Where Temple's bound loses for ¹Σ⁺ and ³Σ⁺ in two electrons on charges 1 and 1/2 at R = 2.5 bohr

Two electrons move in the continuum around fixed point charges: X(1) and X(2) are a distance R apart, where R = 2.5. In atomic units Ĥ = h₁ + h₂ + 1/r₁₂, with h = −∇²/2 − 1/r_X(1) − (1/2)/r_X(2). Energies omit the Coulomb energy among the centres, (1/2)/2.5 = 0.2. The point group is C∞v, of whose rotations about the z axis only multiples of 45° are used to sort the states. In each of the sectors ¹Σ⁺ (totally symmetric) and ³Σ⁺, the levels are E₀ ≤ E₁ ≤ …, with each multiplet counted once. How is a trial function's residual spread over kinetic energy, and what does weighting it gain?

Bounds are rounded outwards (lower ones and ρ down, upper ones up), and gaps and percentages come from the printed numbers. Gaps, w and w·m are rounded up, and shares of ‖r‖² down.

Certified lower bounds on the levels of h include −0.7096 (1σ), −0.3447 (2σ), −0.2174 (3σ) and −0.1388 (4σ). Their sums bound the levels of Ĥ, as the repulsion is positive. Bazley's projection, 1/r₁₂ ≥ (Q r₁₂ Q)⁻¹ with Q spanned by the pairs of 38 orbitals, restores part of it:

sector | some low configurations without repulsion | Bazley's E₀ ≥ | Bazley's E₁ ≥
¹Σ⁺ | (1σ)² −1.4192, 1σ 2σ −1.0543, 1σ 3σ −0.9270 | −0.9379 | −0.7666
³Σ⁺ | 1σ 2σ −1.0543, 1σ 3σ −0.9270, 1σ 4σ −0.8484 | −0.7869 | −0.7666

For a normalized ψ of K symmetrized correlated Gaussians, λ = ⟨Ĥ⟩ is an upper bound and r = (Ĥ − λ)ψ is the residual. If λ < ρ ≤ E₁, then (Ĥ − E₀)(Ĥ − ρ) ≥ 0, which gives Temple's E₀ ≥ λ − ‖r‖²/(ρ − λ). Even with half its kinetic energy, h is certified to stay above −1.23. So with T the electrons' kinetic energy and any s > 0, Ĥ + c ≥ (T + s)/2 for c = 2.46 + s/2. Dividing the product by Ĥ + c discounts the residual's short wavelengths, and gives the weighted bound E₀ ≥ λ − μ(ρ + c)/(ρ − λ) for a certified μ ≥ 2⟨r|(T + s)⁻¹|r⟩. Both norms are rounded up far enough to cover the rounding of λ.

Both norms come from m(t) = ⟨r|exp(−tT)|r⟩, in which kinetic energies above about 1/t are damped: ‖r‖² = m(0), and μ must be at least 2∫exp(−st)m(t)dt over t > 0. That integrand is convex, so trapezoids overestimate it, and any μ ≥ Σ w·m will do. The weight w is exp(−st) times the lengths of the intervals beside t, with 2/s for the unbounded one. Each sector's first table has m for several bases, and that sum for the largest, all rounded up. Its second compares some smaller bases' gaps with their error, estimated by the height δ of their λ above the best one.

¹Σ⁺ has ρ = −0.767, s = 0.5 and c = 2.71:

t | m, K = 16 | m, K = 64 | m, K = 256 | w | w·m
0 | 0.0866 | 0.0164 | 0.00343 | 5.00×10⁻⁶ | 1.72×10⁻⁸
5×10⁻⁶ | not computed | not computed | 0.000264 | 2.00×10⁻⁵ | 5.28×10⁻⁹
2×10⁻⁵ | not computed | not computed | 7.13×10⁻⁵ | 9.50×10⁻⁵ | 6.78×10⁻⁹
0.0001 | not computed | 0.00273 | 1.95×10⁻⁵ | 0.000480 | 9.36×10⁻⁹
0.0005 | not computed | 0.00108 | 6.37×10⁻⁶ | 0.00190 | 1.22×10⁻⁸
0.002 | 0.0176 | 0.000370 | 2.83×10⁻⁶ | 0.00950 | 2.69×10⁻⁸
0.01 | 0.00796 | 0.000109 | 1.09×10⁻⁶ | 0.0478 | 5.22×10⁻⁸
0.05 | 0.00278 | 2.84×10⁻⁵ | 3.26×10⁻⁷ | 0.186 | 6.07×10⁻⁸
0.2 | 0.000695 | 6.45×10⁻⁶ | 7.12×10⁻⁸ | 0.860 | 6.13×10⁻⁸
1 | 8.37×10⁻⁵ | 7.14×10⁻⁷ | 6.24×10⁻⁹ | 2.92 | 1.83×10⁻⁸

The sum is at most 2.71×10⁻⁷. With μ = 2.71×10⁻⁷ and λ = −0.92445171 the gap is 2.71×10⁻⁷·1.943/0.15745171 ≤ 0.00000335, against Temple's 0.00343/0.15745171 ≤ 0.0218. So E₀ ∈ [−0.92445506, −0.92445171].

K | λ | δ | ‖r‖² | μ | Temple gap/δ | weighted gap/δ
1 | −0.830 | 0.0945 | 0.397 | 0.172 | 67 | 56
2 | −0.887 | 0.0375 | 0.374 | 0.0718 | 83 | 31
4 | −0.907 | 0.0175 | 0.275 | 0.0382 | 112 | 30
32 | −0.92433 | 0.000122 | 0.0422 | 0.000291 | 2199 | 29
64 | −0.924441 | 1.07×10⁻⁵ | 0.0164 | 2.68×10⁻⁵ | 9735 | 31

³Σ⁺ has ρ = −0.767, s = 0.5 and c = 2.71:

t | m, K = 16 | m, K = 64 | m, K = 256 | w | w·m
0 | 0.128 | 0.0222 | 0.00397 | 2.00×10⁻⁵ | 7.94×10⁻⁸
2×10⁻⁵ | not computed | not computed | 0.000154 | 0.000100 | 1.54×10⁻⁸
0.0001 | not computed | not computed | 3.83×10⁻⁵ | 0.000480 | 1.84×10⁻⁸
0.0005 | not computed | 0.00252 | 1.48×10⁻⁵ | 0.00190 | 2.82×10⁻⁸
0.002 | 0.0438 | 0.000914 | 7.41×10⁻⁶ | 0.00950 | 7.04×10⁻⁸
0.01 | 0.0156 | 0.000253 | 3.34×10⁻⁶ | 0.0478 | 1.60×10⁻⁷
0.05 | 0.00413 | 7.68×10⁻⁵ | 1.09×10⁻⁶ | 0.186 | 2.03×10⁻⁷
0.2 | 0.00120 | 2.20×10⁻⁵ | 2.42×10⁻⁷ | 0.860 | 2.09×10⁻⁷
1 | 0.000198 | 2.69×10⁻⁶ | 2.51×10⁻⁸ | 2.92 | 7.33×10⁻⁸

The sum is at most 8.58×10⁻⁷. With μ = 8.58×10⁻⁷ and λ = −0.7852148 the gap is 8.58×10⁻⁷·1.943/0.0182148 ≤ 0.0000916, against Temple's 0.00397/0.0182148 ≤ 0.218. So E₀ ∈ [−0.7853064, −0.7852148].

K | λ | δ | ‖r‖² | μ | Temple gap/δ | weighted gap/δ
8 | −0.7776 | 0.00761 | 0.203 | 0.0151 | 2517 | 364
16 | −0.7831 | 0.00211 | 0.128 | 0.00381 | 3768 | 218

At most 2.72 m(t) of ‖r‖² can lie at kinetic energies T < 1/t, so the rest lies higher. That share is shown for the largest basis, using a lower bound on its ‖r‖². The table also gives the factors by which the error and the two norms fall as K grows, and the enclosure's width relative to the ionization energy (the ion's ground energy, from a separate trial function, less this level's upper bound: −0.709 + 0.924 = 0.215 for ¹Σ⁺, −0.709 + 0.785 = 0.076 for ³Σ⁺).

sector | share of ‖r‖² | K | δ falls by | μ by | ‖r‖² by | width | seconds for the largest basis
¹Σ⁺ | 1 − 2.72·0.000264/0.00342 ≥ 79% at T > 200000 | 4 → 64 | 1636 | 1425 | 17 | 0.0016% | 20
³Σ⁺ | 1 − 2.72·0.000154/0.00396 ≥ 89% at T > 50000 | 8 → 16 | 3.6 | 4.0 | 1.6 | 0.12% | 17